Casimir bounds for Fe₁₂ as a 12-site fragment of the face-centred cubic lattice

All 12 sites are Fe³⁺ (s = 5/2). H = Σ J Sᵢ·Sⱼ over 24 bonds (model values, cm⁻¹):
J = 10 on 1–2, 1–3, 1–4, 1–5, 2–3, 2–4, 2–6, 3–5, 3–6, 3–7, 4–5, 4–6, 4–8, 5–6, 5–7, 5–8, 6–7, 6–8, 7–9, 7–11, 8–10, 8–12, 9–11, 10–12
Bound E₀, the lowest of its 2.2×10⁹ energies, by splitting H into solvable pieces.

Bounds are rounded outwards (lower ones down, upper ones up). Gaps, the slack and its shares come from the printed numbers.

If H is a sum of pieces, E₀ is at least the sum of their lowest eigenvalues. S(A) sums the spins on the sites A, so S(A)² = Σ s(s+1) + 2Σ Sᵢ·Sⱼ. Two such spins of sizes a and b, coupled to c (written a ⊗ b → c), have S(A)·S(B) = [c(c+1) − a(a+1) − b(b+1)]/2. Images are under the 16 symmetries generated by (1 2)(5 6), (10 12) and (3 4)(7 8)(9 10)(11 12).

Minimizing each bond, E₀ ≥ −24×10×(5/2)×(5/2 + 1) = −2100. That would need S₅·S(1,3,4,6,7,8) = −6×8.75 = −52.5, below its minimum −40.

A star is a site with some of its neighbours. A linear program shares the couplings among stars:
  5 S₅·S(1,3,4,6,7,8) ≥ −5×(5/2)×(15 + 1) = −200; likewise S₆·S(2,3,4,5,7,8)
  5 S₃·S(1,2,5,6,7) ≥ −5×(5/2)×(25/2 + 1) = −168.75; likewise S₄·S(1,2,5,6,8)
  5 S₇·S(3,5,6,9,11) ≥ −5×(5/2)×(25/2 + 1) = −168.75; likewise S₈·S(4,5,6,10,12)
  5 S₁·S(2,3,4,5) ≥ −5×(5/2)×(10 + 1) = −137.5; likewise S₂·S(1,3,4,6)
  5 S₉·S(7,11) ≥ −5×(5/2)×(5 + 1) = −75; likewise S₁₀·S(8,12), S₁₁·S(7,9) and S₁₂·S(8,10)
Pairs in several pieces get their full J: 2×5 = 10 on 1–2, 1–3, 1–5, 3–5, 3–7, 5–6, 5–7, 7–9, 9–11 (and pairs equivalent by symmetry). So E₀ ≥ −2×200 − 2×168.75 − 2×168.75 − 2×137.5 − 4×75 = −1650. No weights do better: ⟨Sᵢ·Sⱼ⟩ = −8.75 on 1–2, 9–11, 10–12; −6.25 on 1–3, 1–4, 1–5, 2–3, 2–4, 2–6, 5–6, 7–9, 7–11, 8–10, 8–12; −6.875 on 3–5, 3–6, 4–5, 4–6, 5–7, 5–8, 6–7, 6–8; −7.5 on 3–7, 4–8 obeys all such inequalities at this energy. But it makes S(3,5,6,7)² = 35 + 2×(−4×6.875 − 7.5 − 6.25) = −47.5, below its minimum 0.

Adding triangles and tetrahedra:
  2.5 S(1,2,3)² ≥ 2.5×(1/2)×(3/2) = 1.875; likewise S(1,2,4)²
  2.5 S(1,3,5)² ≥ 2.5×(1/2)×(3/2) = 1.875; likewise S(1,4,5)², S(2,3,6)² and S(2,4,6)²
  2.5 S(3,5,7)² ≥ 2.5×(1/2)×(3/2) = 1.875; likewise S(3,6,7)², S(4,5,8)² and S(4,6,8)²
  2.5 S(5,6,7)² ≥ 2.5×(1/2)×(3/2) = 1.875; likewise S(5,6,8)²
  5 S(7,9,11)² ≥ 5×(1/2)×(3/2) = 3.75; likewise S(8,10,12)²
Pairs in several pieces get their full J: 2×5 = 10 on 1–2, 1–3, 1–5, 3–5, 3–7, 5–6, 5–7 (and pairs equivalent by symmetry). Subtract the squares' s(s+1) terms, 120×8.75 = 1050. So E₀ ≥ 2×1.875 + 4×1.875 + 4×1.875 + 2×1.875 + 2×3.75 − 1050 = −1020. Bicliques such as S(1,6)·S(2,3,4,5) gain nothing.

S(A)², S(B)² and S(A)·S(B) commute, so mixed pieces are solvable too, bonded or not:
  (35/6) S₇·S(3,5,6,9,11) + (5/4) S(3,5,6,9,11)² is least at 5/2 ⊗ 11/2 → 3: (35/6)×(−65/4) + (5/4)×(143/4) = −2405/48 [2 images]
  −(5/2) S(9,11)·S(3,5,6,7) + (5/12) S(9,11)² + (25/12) S(3,5,6,7)² is least at 5 ⊗ 3 → 8: −(5/2)×15 + (5/12)×30 + (25/12)×12 = 0 [2 images]
  (20/3) S₁·S(2,3,4,5) + (5/3) S(2,3,4,5)² is least at 5/2 ⊗ 5 → 5/2: (20/3)×(−15) + (5/3)×30 = −50 [2 images]
  −(10/3) S(1,5)·S(2,6) + (5/3) S(1,5)² + (5/3) S(2,6)² is least at 0 ⊗ 0 → 0: −(10/3)×0 + (5/3)×0 + (5/3)×0 = 0
  (10/3) S(7,9,11)² ≥ (10/3)×(1/2)×(3/2) = 5/2; likewise S(8,10,12)²
  −(20/3) S₃·S₄ ≥ −(20/3)×(5/2)×(5/2) = −125/3
Pairs in several pieces get their full J: 2×20/3 − 10/3 = 10 on 1–2; 20/3 + 10/3 = 10 on 1–3, 1–5; 10/3 − 10/3 = 0 on 1–6; 2×10/3 − 20/3 = 0 on 3–4; 25/6 + 10/3 + 5/2 = 10 on 3–5; 35/6 + 25/6 = 10 on 3–7, 5–7; 5/2 − 5/2 = 0 on 3–9, 5–9; 2×25/6 + 2×5/2 − 10/3 = 10 on 5–6; 20/3 + 35/6 − 5/2 = 10 on 7–9; 20/3 + 5/2 + 5/6 = 10 on 9–11 (and pairs equivalent by symmetry). Subtract the squares' s(s+1) terms, (425/6)×(35/4) = 14875/24. So E₀ ≥ −2×2405/48 − 2×50 + 2×5/2 − 125/3 − 14875/24 = −2570/3.

Any state's mean energy bounds E₀ from above. A collinear state with 3, 4, 7, 8 down frustrates 1–2, 1–5, 2–6, 3–7, 4–8, 5–6, 9–11, 10–12 and gives −16×62.5 + 8×62.5 = −500. In a coupled state Sᵢ acts as gᵢS(A) (projection theorem), with g = 1 at first. Joining A to B adds the energy K times the product S(A)·S(B), where K = Σ J gᵢgⱼ over the bonds between them:
  Align S(1,6) to 5: g = 1/2.
  Align S(3,4) to 5: g = 1/2.
  S₁₀ with S₁₂, 5/2 ⊗ 5/2 → 2: product (6 − 8.75 − 8.75)/2 = −5.75, K = 10, energy −57.5; g scales by 1/2 and 1/2.
  S₉ with S₁₁, 5/2 ⊗ 5/2 → 1: product (2 − 8.75 − 8.75)/2 = −7.75, K = 10, energy −77.5; g scales by 1/2 and 1/2.
  S₇ with S(9,11), 5/2 ⊗ 1 → 3/2: product (3.75 − 8.75 − 2)/2 = −3.5, K = 2×10×(1/2) = 10, energy −35; g scales by (8.75 − 3.5)/3.75 = 7/5 and −2/5.
  S(7,9,11) with S₈, 3/2 ⊗ 5/2 → 4: product (20 − 3.75 − 8.75)/2 = 3.75, K = 0, energy 0; g scales by (3.75 + 3.75)/20 = 3/8 and 5/8.
  S(7,8,9,11) with S(10,12), 4 ⊗ 2 → 2: product (6 − 20 − 6)/2 = −10, K = 2×10×(1/2)×(5/8) = 6.25, energy −62.5; g scales by (20 − 10)/6 = 5/3 and −2/3.
  S₅ with S(7…12), 5/2 ⊗ 2 → 3/2: product (3.75 − 8.75 − 6)/2 = −5.5, K = 10×(7/8) + 10×(25/24) = 115/6, energy −1265/12; g scales by (8.75 − 5.5)/3.75 = 13/15 and 2/15.
  S₂ with S(5,7…12), 5/2 ⊗ 3/2 → 4: product (20 − 8.75 − 3.75)/2 = 3.75, K = 0, energy 0; g scales by (8.75 + 3.75)/20 = 5/8 and 3/8.
  S(1,6) with S(2,5,7…12), 5 ⊗ 4 → 5: product (30 − 30 − 20)/2 = −10, K = 2×10×(1/2)×(5/8) + 2×10×(13/40)×(1/2) + 10×(7/160)×(1/2) + 10×(5/96)×(1/2) = 479/48, energy −2395/24; g scales by (30 − 10)/30 = 2/3 and 1/3.
  S(1,2,5…12) with S(3,4), 5 ⊗ 5 → 0: product (0 − 30 − 30)/2 = −30, K = 4×10×(1/3)×(1/2) + 2×10×(5/24)×(1/2) + 2×10×(13/120)×(1/2) + 10×(7/480)×(1/2) + 10×(5/288)×(1/2) = 1439/144, energy −7195/24.
So E₀ ≤ −57.5 − 77.5 − 35 − 62.5 − 1265/12 − 2395/24 − 7195/24 = −737.5, with S = 0.

method | certified E₀ | relative gap to −784.00
24 bonds | ≥ −2100.00 | 168%
+ 244 stars | ≥ −1650.00 | 110%
+ 18 triangles and tetrahedra | ≥ −1020.00 | 30%
+ 52 bicliques | ≥ −1020.00 | 30%
10 pieces as above | ≥ −856.67 | 9.3%
best mixed pieces found on pairs, ≤ 6 connected sites, stars or bicliques (0.3 s) | ≥ −849.43 | 8.3%
SDP, ⟨O†O⟩ ≥ 0 for O linear in the spins (20 moments, <0.1 s) | ≥ −918.76 | 17%
SDP, O quadratic (410 moments, 0.4 s) | ≥ −799.96 | 2.0%
collinear | ≤ −500.00 | 36%
coupled | ≤ −737.50 | 5.9%
matrix-product state (80 multiplets kept, S = 1, 12 s) | ≤ −784.00 | 0

Uncertified ⟨Sᵢ·Sⱼ⟩, averaged over images, in the matrix-product state (coupled state in brackets): −0.80 (−3.13) on 1–2, −4.63 (−4.06) on 1–3, −4.70 (−2.38) on 1–5, −1.10 (−3.31) on 3–5, −4.04 (−0.24) on 3–7, −3.01 (−1.63) on 5–6, −2.51 (−2.76) on 5–7, −3.15 (−2.44) on 7–9, −5.75 (−6.75) on 9–11. The last split's slack, −784 + 856.67 = 72.67, divides among its pieces by how far their means in that state (from unrounded correlations) exceed their minima:
piece | mean | minimum | share with images
−2.5 S(9,11)·S(3,5,6,7) + (5/12) S(9,11)² + (25/12) S(3,5,6,7)² | 16 | 0 | 44%
−(10/3) S(1,5)·S(2,6) + (5/3) S(1,5)² + (5/3) S(2,6)² | 15.6 | 0 | 21%
(10/3) S(7,9,11)² | 7.1 | 2.5 | 13%
(20/3) S₁·S(2,3,4,5) + (5/3) S(2,3,4,5)² | −46.4 | −50 | 10%
(35/6) S₇·S(3,5,6,9,11) + 1.25 S(3,5,6,9,11)² | −46.7 | −2405/48 | 9%
−(20/3) S₃·S₄ | −39.7 | −125/3 | 3%